Quantum bond vibrations in a C₁₆H₁₂⁻ skeleton with one four-membered ring, one five-membered ring and one eight-membered ring

In a Su–Schrieffer–Heeger model without Coulomb terms, 17 π electrons in all, each of spin ½, move on 16 carbon atoms, bonded along 1–2–3–4–5–6–7–8–9–6, 2–11–10–7, 5–12–13–14–15–16–12. The one-electron matrix h has −t on each of the 18 bonds, and each t is the coordinate of its own untruncated oscillator, with the potential (t − 1)²/κ and the quantum ω. In units of an unstrained bond's hopping, κ = 0.6 and ω = 0.1. Enclose the ground energy E, counted from the free oscillators' zero-point energy.

Bounds are rounded outwards (lower ones down, upper ones up), and both terms of a bond's energy are rounded so as to lower it. The tables' gaps come from the printed numbers.

At t = 1, det(x + h) = x(x² + x − 1)(x¹³ − x¹² − 16x¹¹ + 15x¹⁰ + 95x⁹ − 82x⁸ − 259x⁷ + 201x⁶ + 321x⁵ − 216x⁴ − 154x³ + 86x² + 20x − 8). The occupied Hückel levels are −2.443, −2.083, −1.886, −1.507, −0.906, −0.625, −0.618, −0.270, 0, the last singly, which before rounding give −20.675. A Lewis structure that doubles 1–2, 3–4, 5–12, 6–7, 8–9, 10–11, 13–14, at t = 1.6, gives E ≤ −7·2.6 = −18.2.

At any geometry the electrons' energy is at least −tr|X| + μ, with X = h − μ, and tr|X| ≤ tr(A + XA⁻¹X)/2 for every matrix A > 0. That is quadratic in the t's, so H lies above a set of softened harmonic oscillators. For μ = 0 and a diagonal A, each atom adds −A/2. A bond gains −ct², with c the mean of 1/A on its two atoms, and its ground energy is −c/(1 − κc) + (ω/2)(√(1 − κc) − 1).
A = 2.1, as in McClelland's bound, gives E ≥ −16·1.05 − 18(0.6667 + 0.0078) = −28.941. Better, take A = 1.5 on the one atom with one bond, 2 on the ten atoms with two bonds and 2.4 on the five atoms with three bonds:
one bond of type 1–3: c = 13/24, 1 − κc = 27/40, energy −0.8025 − 0.009
six bonds of type 2–2: c = 1/2, 1 − κc = 7/10, energy −0.7143 − 0.0082
eight bonds of type 2–3: c = 11/24, 1 − κc = 29/40, energy −0.6322 − 0.0075
three bonds of type 3–3: c = 5/12, 1 − κc = 3/4, energy −0.5556 − 0.0067
So E ≥ −(1·1.5 + 10·2 + 5·2.4)/2 − 1·0.8115 − 6·0.7225 − 8·0.6397 − 3·0.5623 = −28.701.

From above, relaxing the bonds to t = 1 + κp, with p the bond order, moves the levels to −3.21, −2.81, −2.51, −2.08, −1.26, −0.94, −0.88, −0.45, 2e-6, at an elastic cost of 3.825. From the unrounded levels, that determinant gives E ≤ −24.452, and mixing in states with one phonon and one electron–hole pair gives E ≤ −24.515 (30 ms). The tables give upper minus lower bound relative to the upper bound's gain over Hückel, here 3.840. The choice A = |X|, with μ at the Fermi level, makes the inequality exact at one geometry, but here μ lies on the half-filled level, so |X| is singular. The first two rows are worked above, and the last bound is a separate certificate with a full matrix A.
A | E ≥ | gap
a number | −28.941 | 115%
by number of bonds | −28.701 | 109%
optimized (0.2 s) | −24.915 | 10%

The optimized A leaves frequencies of 0.13 to 0.87 times ω. Against the determinant it loses 0.463, 39% of that in the potential's minimum and 61% in zero-point energy, while the phonon admixture gains 0.063. Uncertified:
bonds | relaxed t | mean t in the lower bound
1–2 | 1.48 | 1.48
2–3 | 1.22 | 1.23
2–11 | 1.27 | 1.26
3–4 | 1.51 | 1.50
4–5 | 1.24 | 1.26
5–6 | 1.44 | 1.41
5–12 | 1.23 | 1.24
6–7 | 1.15 | 1.17
6–9 | 1.25 | 1.25
7–8 | 1.30 | 1.29
7–10 | 1.37 | 1.35
8–9 | 1.42 | 1.40
10–11 | 1.41 | 1.43
12–13, 12–16 | 1.35 | 1.34
13–14, 15–16 | 1.41 | 1.41
14–15 | 1.37 | 1.36

one change | range of relaxed t | E ≥, optimized A | E ≤ | gap
ω = 0.03 | as above | −24.713 | −24.472 | 6.3%
ω = 0.3 | as above | −25.442 | −24.616 | 21%
ω = 0.5 | as above | −25.913 | −24.697 | 30%
ω = 1 | as above | −26.967 | −24.855 | 51%
κ = 0.1 | 1.03 to 1.08 | −21.419 | −21.312 | 17%
κ = 0.2 | 1.05 to 1.16 | −22.122 | −21.950 | 13%
κ = 0.3 | 1.08 to 1.25 | −22.820 | −22.589 | 12%
κ = 1.2 | 1.34 to 2.08 | −29.183 | −28.422 | 9.8%
κ = 1.5 | 1.34 to 2.37 | −31.347 | −30.408 | 9.6%